Bound states of a waveguide link with two leads

· · A ·
· B C D
E F G ·
↓ · ↓ ·

The lettered columns are 1, 2, 2 and 1 wide, and the rows, from the top, 2, 2 and 2 high. Each arrow continues its row or column to infinity. With hard walls, bound the eigenvalues λₙ of −∇² below the continuum.

Bounds are rounded outwards (lower ones down, upper ones up). Gaps and binding energies come from the printed numbers.

The leads are 1 and 2 wide, so the continuum's edge is π²/4 = 2.467401. Cutting off the leads and separating these pieces, with Neumann conditions on all sides that aren't entirely wall, can only lower any level that lies below the edge:

piece | size | hard on | levels/π²
A | 2×2 | left, right, top | too high: (1/2)² + (1/4)² = 5/16
BF | 2×4 | bottom, top | 0 + (1/4)² = 1/16; too high: 0 + (1/2)² = 1/4
CD | 3×2 | right | (1/6)² + 0 = 1/36; too high: (1/2)² + 0 = 1/4
E | 1×2 | left, top | too high: (1/2)² + (1/4)² = 5/16
G | 2×2 | right | (1/4)² + 0 = 1/16; too high: (1/4)² + (1/2)² = 5/16

With three values below 1/4, at most three levels lie there. Hard walls around BCFG (4×4, with 1/8) prove at least one.

Cut each lead off. A hard wall at the cut raises the levels. A Robin wall with the coefficient κ = √(t − ε), where t is that lead's threshold, can only lower any level that lies below the energy ε. With ε at the edge, finite elements (Lehmann–Goerisch from below, Ritz from above) bracket the count:

lead kept, in widths | Robin levels ≥ | hard levels ≤ | count | time
0 | 0.9669, 2.040, 2.389, 3.334 | 1.058, 2.145, 2.943 | 2 to 3 | 0.6 s
1/2 | 1.013, 2.089, 2.419, 3.314 | 1.021, 2.113, 2.632 | 2 to 3 | 0.6 s
3/2 | 1.016, 2.100, 2.433, 2.802 | 1.018, 2.103, 2.498 | 2 to 3 | 0.2 s

Putting ε at each level gives the lower bounds below, and trial tails that decay at the rate κ give the upper ones. Binding is the edge minus the upper bound.

n | widest lead's κ | lower | upper | binding/edge | gap/binding
1 | 1.204 | 1.01701 | 1.01703 | 58.8% | 0.0014%
2 | 0.605 | 2.10112 | 2.10119 | 14.8% | 0.019%
3 | 0.1371 | 2.448550 | 2.448590 | 0.76% | 0.21%

So exactly three levels lie below the edge, and the hard walls miss one. The maps give the trial probabilities in percent (uncertified), with the sign of ψ, or ± where both signs matter.

n = 1, with 1% in the leads:
 ·  ·  1  ·
 · 19 32  1
<1 22 24  ·

n = 2, with 3% in the leads:
  ·   · +10   ·
  ·  ±3 +45  +3
 −1 −26  −9   ·

n = 3, with 54% in the leads:
  ·   ·  <1   ·
  · −11  ±2  <1
 −1  −9 +23   ·